A lower bound worked in full for triplet H₂PP with P1–P2 at 2.6 Å, (4e, 4o)

The model geometry, chosen for the triplet, is Cs, with these bond lengths in Å: P1–P2 2.19; P2–H1, P2–H2 1.43. Angles: H1–P2–H2 94°, H1–P2–P1 97°. From there P1–P2 is set to 2.6 Å, the pieces moving rigidly. H is the Coulomb Hamiltonian of 4 electrons in the 4 natural orbitals of a ³A″ CASSCF/cc-pVDZ solution, with 14 inner orbitals (11 a′, 3 a″) kept full.

Orbitals (Cs labels; main atomic weights):
1 (a′): σ(P1–P2); P2 3p 49%, P1 3p 49%
2 (a′), 3 (a″): P1 3p
4 (a′): σ*(P1–P2); P1 3p 47%, P2 3p 46%

With E_pq = Σ_σ a†_pσ a_qσ, and leaving out the constant energy of the nuclei and inner orbitals, H = Σ h_pq E_pq + ½ Σ (pq|rs)(E_pq E_rs − δ_qr E_ps). The integrals below, rounded to whole millihartrees (mEh), define this finite model, whose lower bounds say nothing about the continuum. Those not related to them by permutation symmetry are zero.
h₁₁ = −1316, h₂₂ = −1306, h₃₃ = −1311, h₄₄ = −1083, h₁₂ = 10, h₁₄ = 162, h₂₄ = 4
(11|11) = 361, (22|22) = 419, (33|33) = 420, (44|44) = 363, (11|22) = 297, (11|33) = 297, (11|44) = 354, (22|33) = 372, (22|44) = 305, (33|44) = 305
(12|12) = 13, (13|13) = 13, (14|14) = 104, (23|23) = 23, (24|24) = 15, (34|34) = 15
(11|12) = −2, (11|14) = 1, (12|14) = 3, (12|22) = −4, (12|24) = −12, (12|33) = −4, (13|34) = −12, (14|22) = −87, (14|24) = 2, (14|33) = −88, (14|44) = −1, (22|24) = −3, (24|33) = −3, (24|44) = −1

Enclose its lowest triplet energy E by a trial state and a certificate short enough to check.

Energy bounds are rounded outwards (lower ones down, upper ones up), and floors on eigenvalues and the certificate's constant are rounded down. Gaps come from the printed energies.

The determinant Φ with occupations |2110⟩ and parallel open spins has E₀ = 2h₁₁ + h₂₂ + h₃₃ + (11|11) + 2(11|22) + 2(11|33) + (22|33) − (12|12) − (13|13) − (23|23) = −3377. These orthogonal functions have its spin:
E₄₁²Φ/2, with coupling to Φ (14|14) = 104, lies −2h₁₁ + 2h₄₄ − (11|11) + (44|44) − 2(11|22) − 2(11|33) + 2(22|44) + 2(33|44) + (12|12) + (13|13) − (24|24) − (34|34) = 496 above it
E₂₁E₄₂Φ, with squared norm 2 and coupling to Φ −h₁₄ − (11|14) + 2(12|24) + (13|34) − (14|22) − (14|33) = −24
E₄₃E₃₁Φ, with squared norm 2 and coupling to Φ h₁₄ + (11|14) + (13|34) + (14|22) + (14|33) = −24
On Φ and these, H − E₀ has the lower triangle [0; 104, 496; −24, 26, 423; −24, 22, −99, 431]. The coefficients 1, −0.21, 0.08, 0.08 give E ≤ −3377 − 26.9008/1.0697 ≤ −3402.14. Full CI, which is numerically exact, gives E ≤ −3402.217, so the correlation energy E₀ − E is 25.217 mEh.

On 4 electrons, H is a sum over pairs of K = (h + h′)/3 + v, where h and h′ act on the pair's two electrons and v is their repulsion. A triplet has on average 2 singlet and 4 triplet pairs. Each costs at least K's lowest eigenvalue for its spin (the D condition). The normalized pair 11 has 2×(−1316)/3 + 361 = −516.3, and 12 has (−1316 − 1306)/3 + 297 ± 13. Here are K's blocks, as rounded lower triangles, each with a floor on its eigenvalues that was proved by exact elimination.
Singlet 11, 12, 14, 22, 24, 33, 44: [−516.3; 1.9, −564.0; 77.8, 4.3, −341.7; 13.0, −0.9, −17.0, −451.7; 4.2, −45.0, 5.3, −2.4, −476.3; 13.0, 0, −17.0, 23.0, 0, −454.0; 104.0, 2.8, 75.0, 15.0, 0.5, 15.0, −359.0] ≥ −583.4
Singlet 13, 23, 34: [−565.7; −0.7, −477.3; −46.0, −1.7, −478.0] ≥ −585.5
Triplet 12, 14, 24: [−590.0; −1.7, −549.7; 21.0, 1.3, −506.3] ≥ −595.1
Triplet 13, 23, 34: [−591.7; −0.7, −523.3; 22.0, 1.7, −508.0] ≥ −597.2
So E ≥ −2×585.5 − 4×597.2 = −3559.8, a gap of 625% of the correlation energy.

Holes give the Q condition. The full shell has the Fock elements F₁₁ = −1316 + 361 + 2×297 − 13 + 2×297 − 13 + 2×354 − 104 = 811, F₂₂ = −1306 + 419 + 2×297 − 13 + 2×372 − 23 + 2×305 − 15 = 1010, F₃₃ = −1311 + 420 + 2×297 − 13 + 2×372 − 23 + 2×305 − 15 = 1006, F₄₄ = −1083 + 363 + 2×354 − 104 + 2×305 − 15 + 2×305 − 15 = 1074, F₁₂ = −6, F₁₄ = −164 and F₂₄ = −9, and the energy tr(h + F) = −1115. Its 4 holes have −F for h and the same repulsion, and form 2 singlet and 4 triplet pairs.
Singlet 11, 12, 14, 22, 24, 33, 44: [−179.7; 0, −297.0; 78.7, 6.0, −170.3; 13.0, −2.8, −17.0, −254.3; 4.2, −44.3, 4.0, 0, −374.7; 13.0, 0, −17.0, 23.0, 0, −250.7; 104.0, 2.8, 75.9, 15.0, 2.8, 15.0, −353.0] ≥ −409.8
Singlet 13, 23, 34: [−295.7; −2.0, −277.0; −45.3, 0, −373.3] ≥ −394.2
Triplet 12, 24: [−323.0; 20.3, −404.7] ≥ −409.5
Triplet 13, 23, 34: [−321.7; −2.0, −323.0; 21.3, 0, −403.3] ≥ −408.6
Triplet 14: at least −378.4
So E ≥ −1115 − 2×409.8 − 4×409.5 = −3572.6, a gap of 676%.

Subtracting squares first does better. Let γ_pq = ⟨E_pq⟩ and Γ_pq,rs = Σ_στ ⟨a†_pσ a†_qτ a_sτ a_rσ⟩ = Γ_qp,sr = Γ_rs,pq in a real state, so that ⟨H⟩ = Σ h_pq γ_pq + ½ Σ (pr|qs) Γ_pq,rs. ‖B‖² is ⟨B†B⟩ summed over any spin components, P†_pq = a†_p↑a†_q↓ + a†_q↑a†_p↓ (one term if p = q), and σ_pq = a†_p σ a_q with Pauli's matrices.
s₁ = ‖P†₁₄ + 0.76P†₁₁ + 0.17P†₄₄‖² = 2.6065 − 1.5776γ₁₁ − 1.0289γ₄₄ − 1.86γ₁₄ + 0.2888Γ₁₁,₁₁ + Γ₁₄,₁₄ + Γ₁₄,₄₁ + 0.01445Γ₄₄,₄₄ + 1.52Γ₁₁,₁₄ + 0.1292Γ₁₁,₄₄ + 0.34Γ₁₄,₄₄
s₂ = ‖P†₁₁ + 0.23P†₄₄ + 0.18P†₂₂‖² = 1.0853 − γ₁₁ − 0.0324γ₂₂ − 0.0529γ₄₄ + 0.5Γ₁₁,₁₁ + 0.0162Γ₂₂,₂₂ + 0.02645Γ₄₄,₄₄ + 0.18Γ₁₁,₂₂ + 0.23Γ₁₁,₄₄ + 0.0414Γ₂₂,₄₄
s₃ = ‖σ₁₄ − 0.21σ₄₁ + 0.1σ₃₃ + 0.08σ₂₂‖² = 0.1323γ₁₁ + 0.0192γ₂₂ + 0.03γ₃₃ + 3γ₄₄ − 2.0882Γ₁₄,₁₄ − 1.0441Γ₁₄,₄₁ − 0.0192Γ₂₂,₂₂ − 0.016Γ₂₃,₂₃ − 0.032Γ₂₃,₃₂ − 0.03Γ₃₃,₃₃ + 1.26Γ₁₁,₄₄ − 0.2528Γ₁₂,₂₄ − 0.1264Γ₁₂,₄₂ − 0.316Γ₁₃,₃₄ − 0.158Γ₁₃,₄₃
s₄ = ‖E₁₃ − 0.21E₄₃ + 0.14E₂₃‖² = 1.0637γ₃₃ + Γ₁₃,₃₁ + 0.0196Γ₂₃,₃₂ + 0.0441Γ₃₄,₄₃ + 0.28Γ₁₃,₃₂ − 0.42Γ₁₃,₃₄ − 0.0588Γ₂₃,₃₄
s₅ = ‖E₁₂ − 0.26E₄₂‖² = 1.0676γ₂₂ + Γ₁₂,₂₁ + 0.0676Γ₂₄,₄₂ − 0.52Γ₁₂,₂₄
s₆ = ‖P†₃₃ + 0.22P†₁₁‖² = 1.0484 − 0.0484γ₁₁ − γ₃₃ + 0.0242Γ₁₁,₁₁ + 0.5Γ₃₃,₃₃ + 0.22Γ₁₁,₃₃
s₇ = ‖P†₂₂ + 0.06P†₂₄ − 0.05P†₁₂‖² = 1.0122 − 0.0025γ₁₁ − 1.0061γ₂₂ − 0.0036γ₄₄ + 0.1γ₁₂ + 0.006γ₁₄ − 0.12γ₂₄ + 0.0025Γ₁₂,₁₂ + 0.0025Γ₁₂,₂₁ + 0.5Γ₂₂,₂₂ + 0.0036Γ₂₄,₂₄ + 0.0036Γ₂₄,₄₂ − 0.1Γ₁₂,₂₂ − 0.006Γ₁₂,₂₄ − 0.006Γ₁₂,₄₂ + 0.12Γ₂₂,₂₄
s₈ = ‖E₂₄ − 0.75E₁₄ − 0.34E₂₁ − 0.17E₄₁‖² = 0.1445γ₁₁ + 1.5625γ₄₄ − 0.68γ₁₄ + 0.1156Γ₁₂,₂₁ + 0.5914Γ₁₄,₄₁ + Γ₂₄,₄₂ + 0.51Γ₁₁,₂₄ + 0.255Γ₁₁,₄₄ − 0.68Γ₁₂,₂₄ + 0.1156Γ₁₂,₄₁ − 0.34Γ₁₂,₄₄ − 1.5Γ₁₄,₄₂
s₉ = ‖E₃₄ − 0.21E₃₁ + 0.2E₃₂‖² = 0.0441γ₁₁ + 0.04γ₂₂ + γ₄₄ − 0.084γ₁₂ − 0.42γ₁₄ + 0.4γ₂₄ + 0.0441Γ₁₃,₃₁ + 0.04Γ₂₃,₃₂ + Γ₃₄,₄₃ − 0.084Γ₁₃,₃₂ − 0.42Γ₁₃,₃₄ + 0.4Γ₂₃,₃₄

In ⟨H⟩ − 89.5s₁ − 56.6s₂ − 40s₃ − 11s₄ − 10.3s₅ − 40s₆ − 32s₇ − 11s₈ − 11s₉, these coefficients change:
constant: −2.6065×89.5 − 1.0853×56.6 − 1.0484×40 − 1.0122×32 ≥ −369.04
γ₁₁: −1316 + 1.5776×89.5 + 56.6 − 0.1323×40 + 0.0484×40 + 0.0025×32 − 0.1445×11 − 0.0441×11 ≈ −1123.56
γ₂₂: −1306 + 0.0324×56.6 − 0.0192×40 − 1.0676×10.3 + 1.0061×32 − 0.04×11 ≈ −1284.18
γ₃₃: −1311 − 0.03×40 − 1.0637×11 + 40 ≈ −1283.9
γ₄₄: −1083 + 1.0289×89.5 + 0.0529×56.6 − 3×40 + 0.0036×32 − 1.5625×11 − 11 ≈ −1135.99
γ₁₂: 20 − 0.1×32 + 0.084×11 ≈ 17.72
γ₁₄: 324 + 1.86×89.5 − 0.006×32 + 0.68×11 + 0.42×11 ≈ 502.38
γ₂₄: 8 + 0.12×32 − 0.4×11 = 7.44
Γ₁₁,₁₁: 180.5 − 0.2888×89.5 − 0.5×56.6 − 0.0242×40 ≈ 125.38
Γ₁₂,₁₂: 297 − 0.0025×32 = 296.92
Γ₁₂,₂₁: 13 − 10.3 − 0.0025×32 − 0.1156×11 ≈ 1.35
Γ₁₃,₃₁: 13 − 11 − 0.0441×11 ≈ 1.51
Γ₁₄,₁₄: 354 − 89.5 + 2.0882×40 ≈ 348.03
Γ₁₄,₄₁: 104 − 89.5 + 1.0441×40 − 0.5914×11 ≈ 49.76
Γ₂₂,₂₂: 209.5 − 0.0162×56.6 + 0.0192×40 − 0.5×32 ≈ 193.35
Γ₂₃,₂₃: 372 + 0.016×40 = 372.64
Γ₂₃,₃₂: 23 + 0.032×40 − 0.0196×11 − 0.04×11 ≈ 23.62
Γ₂₄,₂₄: 305 − 0.0036×32 ≈ 304.88
Γ₂₄,₄₂: 15 − 0.0676×10.3 − 0.0036×32 − 11 ≈ 3.19
Γ₃₃,₃₃: 210 + 0.03×40 − 0.5×40 = 191.2
Γ₃₄,₄₃: 15 − 0.0441×11 − 11 ≈ 3.51
Γ₄₄,₄₄: 181.5 − 0.01445×89.5 − 0.02645×56.6 ≈ 178.71
Γ₁₁,₁₄: 2 − 1.52×89.5 = −134.04
Γ₁₁,₂₂: 13 − 0.18×56.6 ≈ 2.81
Γ₁₁,₂₄: 6 − 0.51×11 = 0.39
Γ₁₁,₃₃: 13 − 0.22×40 = 4.2
Γ₁₁,₄₄: 104 − 0.1292×89.5 − 0.23×56.6 − 1.26×40 − 0.255×11 ≈ 26.21
Γ₁₂,₂₂: −8 + 0.1×32 = −4.8
Γ₁₂,₂₄: −24 + 0.2528×40 + 0.52×10.3 + 0.006×32 + 0.68×11 = −0.86
Γ₁₂,₄₁: 6 − 0.1156×11 ≈ 4.73
Γ₁₂,₄₂: −174 + 0.1264×40 + 0.006×32 ≈ −168.75
Γ₁₂,₄₄: 4 + 0.34×11 = 7.74
Γ₁₃,₃₂: −0.28×11 + 0.084×11 ≈ −2.16
Γ₁₃,₃₄: −24 + 0.316×40 + 0.42×11 + 0.42×11 = −2.12
Γ₁₃,₄₃: −176 + 0.158×40 = −169.68
Γ₁₄,₄₂: 4 + 1.5×11 = 20.5
Γ₁₄,₄₄: −2 − 0.34×89.5 = −32.43
Γ₂₂,₂₄: −6 − 0.12×32 = −9.84
Γ₂₂,₄₄: 15 − 0.0414×56.6 ≈ 12.66
Γ₂₃,₃₄: 0.0588×11 − 0.4×11 ≈ −3.75
Sharing each, unrounded, among its equal moments gives new integrals, and a new K.
Singlet 11, 12, 14, 22, 24, 33, 44: [−498.27; 1.35, −504.31; 23.63, 3.60, −355.40; 2.81, 0.78, −16.97, −469.41; 0.28, −1.08, 13.20, −5.20, −498.65; 4.20, 0, −16.97, 23.00, 0, −473.53; 26.21, 5.47, 95.48, 12.66, 0.34, 15.00, −399.91] ≥ −504.86
Singlet 13, 23, 34: [−503.97; −2.12, −459.76; −2.17, −3.64, −498.12] ≥ −504.92
Triplet 12, 14, 24: [−507.01; −1.12, −454.91; 0.22, −7.30, −505.03] ≥ −507.04
Triplet 13, 23, 34: [−507.00; 0.03, −507.01; 0.05, −0.12, −505.15] ≥ −507.05
So E ≥ −369.04 − 2×504.92 − 4×507.05 = −3407.08, a gap of 19%, and with the short trial state −3407.08 ≤ E ≤ −3402.14.

What each square buys, with the weights optimized afresh each time:
square | E ≥ with those up to it | E ≥ with all but it
s₁ | −3461.7 | −3514.2
s₂ | −3449.6 | −3447.9
s₃ | −3423.9 | −3424.4
s₄ | −3417.5 | −3418.8
s₅ | −3415.6 | −3414.3
s₆ | −3414.7 | −3415.4
s₇ | −3410.5 | −3411.7
s₈ | −3410.1 | −3410.4
s₉ | −3406.7 | −3410.1

A semidefinite program over all squares of aa, a†a† and a†a (DQG) certifies −3403.736 (a gap of 6.0%, in 0.04 s). Adding T1 and T2′, the sums of two squares of cubic operators whose three-electron terms cancel, gives −3402.218 (exact but for rounding).